Ising chain of five spins with a mode that stretches one bond and shortens another

With Pauli matrices X, Y, Z, and no cut-off on the quanta, whose energy is the unit,
H = h + a†a + gV(a + a†), g = 0.5,
h = 0.5(X₁ + X₂ + X₃ + X₄ + X₅) + 0.25(Z₁Z₂ + Z₂Z₃ + Z₃Z₄ + Z₄Z₅),
V = Z₁Z₂ − Z₄Z₅.
Enclose the lowest energy E.

Bounds are rounded outwards (lower ones down, upper ones up). Gaps come from the printed numbers.

h has the lowest level −2.626. With |A|² = A†A, dropping |a + gV|² leaves h − 0.25V² ≥ −3.164, where
V² = 2 − 2Z₁Z₂Z₄Z₅.
The bound ignores the commutators
C = [h, V] = −i(Y₁Z₂ + Z₁Y₂ − Y₄Z₅ − Z₄Y₅),
D = [V, C] = −2(X₁ + X₂ + X₄ + X₅),
C†C = 4 + 2(X₁X₂ + X₄X₅) − 2(Y₁Z₂Y₄Z₅ + Y₁Z₂Z₄Y₅ + Z₁Y₂Y₄Z₅ + Z₁Y₂Z₄Y₅).

Eigenstates have ⟨[H, Va]⟩ = ⟨(C − V)a − gV²⟩ = 0. Adding cg times this and its adjoint turns the square into |a + g(1 − c)V − gcC|², and leaves h − g²[(1 + c²)V² − c(1 − c)D + c²C†C]. Its lowest level, a lower bound on E for any c, is at least −2.971 at c = 0.15, −2.947 at 0.2, −2.943 at 0.25, −2.959 at 0.3 and −3.055 at 0.4 (near the best of eleven values tried, 20 ms in all). For c = 0.25 the operator is
h − 0.265625V² + 0.046875D − 0.015625C†C = −0.59375 + 0.40625(X₁ + X₂ + X₄ + X₅) + 0.5X₃ − 0.03125(X₁X₂ + X₄X₅) + 0.25(Z₁Z₂ + Z₂Z₃ + Z₃Z₄ + Z₄Z₅) + 0.03125(Y₁Z₂Y₄Z₅ + Y₁Z₂Z₄Y₅ + Z₁Y₂Y₄Z₅ + Z₁Y₂Z₄Y₅) + 0.53125Z₁Z₂Z₄Z₅.

The adiabatic bound works with the coordinate q = (a + a†)/2 instead. The zero-point energy of an oscillator of frequency κ gives a†a ≥ (1 − κ²)q² − (1 − κ)/2, and what is left can be minimized at each q. The lowest level of h + qV is concave in q, so it lies above its chords, and its slope is at most 2 in size. At q = 0, ±0.2, …, ±1.2 it is at least −2.626, −2.664, −2.772, −2.945, −3.169, −3.434, −3.729. With κ = 0.45 the worst piece is −2.273 − 1.12q + 0.7975q² − 0.275, at q ≈ 0.702, so E ≥ −2.942. A finer and wider grid gives −2.936 at κ = 0.45, and a coherent state at q = 0 gives E ≤ −2.625.

Ritz gives −2.781 with 1 quantum, −2.817 with 2 and −2.82897 with 4. From below, E ≥ x if every 32×32 pivot Fₙ = h + n − x − (n + 1)g²VFₙ₊₁⁻¹V is positive, where a completed square shows Fₙ ≥ n/2 for large n. With that and Ritz at 17 quanta, E is in [−2.8293916, −2.8293915] (80 ms). Relative to the shift from h's level (≈ 0.203) the gaps are 165% (square), 56% (commutator) and 53% (adiabatic).

uncertified means | h | V² | D | C†C
lowest level at c = 0 | −2.56 | 2.41 | 7.55 | 6.06
at c = 0.25 | −2.56 | 2.40 | 7.51 | 6.07
Ritz state, with ⟨a†a⟩ ≈ 0.15 | −2.44 | 2.29 | 6.98 | 7.66

As g varies, with the lower bounds on the left:
g | square | commutator (c) | adiabatic (κ) | E | coherent state
0.125 | −2.656 | −2.643 (0.2) | −2.641 (0.97) | [−2.636, −2.635] | −2.625
0.25 | −2.748 | −2.695 (0.2) | −2.689 (0.88) | [−2.668, −2.667] | −2.625
0.375 | −2.912 | −2.790 (0.25) | −2.778 (0.7) | [−2.727, −2.726] | −2.625
0.5 | −3.164 | −2.943 (0.25) | −2.936 (0.45) | [−2.830, −2.829] | −2.625
0.75 | −4.008 | −3.566 (0.25) | −3.774 (0.15) | [−3.400, −3.399] | −3.305
1 | −5.416 | −5.040 (0.1) | −5.367 (0.05) | [−4.898, −4.897] | −4.880